A one-dimensional cluster ABCD with contact forces

The real line holds one particle A of mass 2, one particle B of mass 9, one particle C of mass 9 and a fixed centre D. H = Σpᵢ²/2mᵢ + Σgᵢⱼδ(xᵢ − xⱼ) over six pairs (ħ = 1), where g(AB) = −4, g(AC) = −2, g(AD) = −1, g(BC) = −3, g(BD) = −1 and g(CD) = −1. Is ABCD stable, and where is the bottom E of its spectrum?

Decimal bounds, including those on the margin of stability, are rounded outwards (lower ones down, upper ones up). Percentages come from the printed bounds.

A pair of reduced mass μ has the cusp exp(−κ|x|), with κ = −μg: κ(AB) = 4 × 18/11 = 72/11, κ(AC) = 2 × 18/11 = 36/11, κ(AD) = 1 × 2 = 2, κ(BC) = 3 × 9/2 = 27/2, κ(BD) = 1 × 9 = 9 and κ(CD) = 1 × 9 = 9. So AB is bound at −½ × 72/11 × 4 = −144/11, AC is bound at −½ × 36/11 × 2 = −36/11, AD is bound at −½ × 2 × 1 = −1, BC is bound at −½ × 27/2 × 3 = −81/4, BD is bound at −½ × 9 × 1 = −9/2 and CD is bound at −½ × 9 × 1 = −9/2.

Share each particle's kinetic energy equally among its attractive pairs (three for A, three for B, three for C), which then have reduced masses μ(AB) = 54/11, μ(AC) = 54/11, μ(AD) = 6, μ(BC) = 27/2, μ(BD) = 27 and μ(CD) = 27. That gives E ≥ −Σμg²/2 = −6153/44 ≥ −139.8410.

Barta: E is at least the least Hψ/ψ of any positive ψ. The product ψ of the six cusps cancels every δ, and decays in each gap at the rate a = Σκ of the pairs spanning it. With vᵢ = −∂ᵢ ln ψ/mᵢ, the twelve orderings up to reflection have
ordering | a | v | Hψ/ψ = −Σ½mv² | probability, rounded to sum to 1
ABCD | 130/11, 611/22, 20 | −65/11, −39/22, 19/22, 0 | −25369/484 | 0.1423
ABDC | 130/11, 611/22, 567/22 | −65/11, −39/22, 0, 63/22 | −41605/484 | 0.1104
ACBD | 130/11, 683/22, 20 | −65/11, −47/22, 27/22, 0 | −30121/484 | 0.1273
ACDB | 130/11, 683/22, 639/22 | −65/11, −47/22, 0, 71/22 | −49525/484 | 0.0877
ADBC | 130/11, 306/11, 567/22 | −65/11, 0, 5/22, 63/22 | −34873/484 | 0.1102
ADCB | 130/11, 306/11, 639/22 | −65/11, 0, −3/22, 71/22 | −39625/484 | 0.0978
BACD | 639/22, 611/22, 20 | −71/22, 7/11, 19/22, 0 | −24505/484 | 0.0579
BADC | 639/22, 611/22, 567/22 | −71/22, 7/11, 0, 63/22 | −40741/484 | 0.0449
BCAD | 639/22, 306/11, 20 | −71/22, 3/22, 43/11, 0 | −30121/484 | 0.0578
BDAC | 639/22, 683/22, 567/22 | −71/22, 0, 29/11, 63/22 | −43909/484 | 0.0402
CABD | 567/22, 683/22, 20 | −63/22, −29/11, 27/22, 0 | −24505/484 | 0.0584
CBAD | 567/22, 306/11, 20 | −63/22, −5/22, 43/11, 0 | −25369/484 | 0.0651
The least value, in ACDB, proves E ≥ −49525/484 ≥ −102.3244. The probabilities go as 1/Πa, and averaging with their unrounded values gives E ≤ −70.1153.

The v need not be a gradient. Squaring ∂ᵢ + mᵢvᵢ proves E ≥ −max Σ½mv² whenever the separation speeds of two neighbours, before and after their exchange, add up to at least −2g: 8 for AB, 4 for AC, 2 for AD, 6 for BC, 2 for BD and 2 for CD. The centre D keeps v = 0. The optimum rounds to this, with v reversed and negated in mirror images.
ordering | v | Σ½mv²
ABCD | −6.73, −2.45, 0.39, 0 | 72.9886
ABDC | −5.95, −1.63, 0, 2.39 | 73.063
ACBD | −6.37, −2.63, 0.53, 0 | 72.967
ACDB | −5.37, −1.85, 0, 2.53 | 73.0422
ADBC | −5.13, 0, 0.37, 3.21 | 73.3014
ADCB | −4.87, 0, 0.15, 3.31 | 73.1206
BACD | −4.01, −0.29, 0.33, 0 | 72.9346
BADC | −3.28, 0.4, 0, 2.33 | 73.00285
BCAD | −3.76, −0.51, 2.87, 0 | 73.02655
BDAC | −2.58, 0, 2.4, 2.88 | 73.0386
CABD | −3.65, −3.39, 0.58, 0 | 72.95715
CBAD | −3.65, −0.9, 3.13, 0 | 73.39315
In ABDC, for instance, AB has 4.32 + 3.68 = 8 with BADC, BD has 1.63 + 0.37 = 2 with ADBC and DC has 2.39 − 0.39 = 2 with ABCD. Hence E ≥ −73.39315.

For an upper bound, let the rate in a gap depend freely on the two groups that it separates: a = 11.5 for A–BCD, 29 for B–ACD, 26.4 for C–ABD, 26 for D–ABC, 29.3 for AB–CD, 31.9 for AC–BD and 31.6 for AD–BC.
ordering | probability, rounded to sum to 1 | v | Σ½mv² | contacts Σga
ABCD | 0.1284 | −5.75, −89/45, 11/30, 0 | 51.27 | −46 − 87.9 − 26 = −159.9
ABDC | 0.1265 | −5.75, −89/45, 0, 44/15 | 89.38 | −46 − 29.3 − 26.4 = −101.7
ACBD | 0.1179 | −5.75, −34/15, 59/90, 0 | 58.12 | −23 − 95.7 − 26 = −144.7
ACDB | 0.1057 | −5.75, −34/15, 0, 29/9 | 102.9 | −23 − 31.9 − 29 = −83.9
ADBC | 0.1172 | −5.75, 0, 26/45, 44/15 | 73.28 | −11.5 − 31.6 − 79.2 = −122.3
ADCB | 0.1067 | −5.75, 0, 13/45, 29/9 | 80.16 | −11.5 − 31.6 − 87 = −130.1
BACD | 0.0509 | −29/9, −0.15, 11/30, 0 | 47.35 | −116 − 58.6 − 26 = −200.6
BADC | 0.0501 | −29/9, −0.15, 0, 44/15 | 85.46 | −116 − 29.3 − 26.4 = −171.7
BCAD | 0.0472 | −29/9, −13/45, 2.8, 0 | 54.94 | −87 − 63.2 − 26 = −176.2
BDAC | 0.0461 | −29/9, 0, 2.75, 44/15 | 93.00 | −29 − 31.9 − 52.8 = −113.7
CABD | 0.0514 | −44/15, −2.75, 59/90, 0 | 48.22 | −52.8 − 127.6 − 26 = −206.4
CBAD | 0.0519 | −44/15, −26/45, 2.8, 0 | 48.06 | −79.2 − 126.4 − 26 = −231.6
The unrounded entries give E ≤ −71.2294, and sums of 3, 8 and 24 such functions give −71.3663, −71.7962 and −72.1542 (0.92 s).

Against E ≤ −72.1542, relative gaps are 94% for shared kinetic energy, 42% for Barta and 1.3% for the unrounded v, whose bound is −73.0769 (20 ms). Uncertified, the optimum's multipliers (and the trial state) give probability 0.151 (0.137) to ABDC, 0.125 (0.122) to ADBC and 0.137 (0.119) to ACDB, the trial state's three likeliest orderings, while ⟨δ⟩ is 9.34 (9.22) for AB, 8.23 (8.15) for AC, 8.41 (8.18) for AD, 16.82 (16.70) for BC, 16.91 (16.44) for BD and 16.55 (16.22) for CD.

The same bound on the fragments gives thresholds of at least −45.7329 for D + ABC, at least −38.6174 for A + BCD, at least −23.3690 for C + ABD, −85/4 for AD + BC, −387/22 for AB + CD, at least −11.5624 for B + ACD and −171/22 for AC + BD. So ABCD is stable, by at least 26.4213, or about 37% of |E|.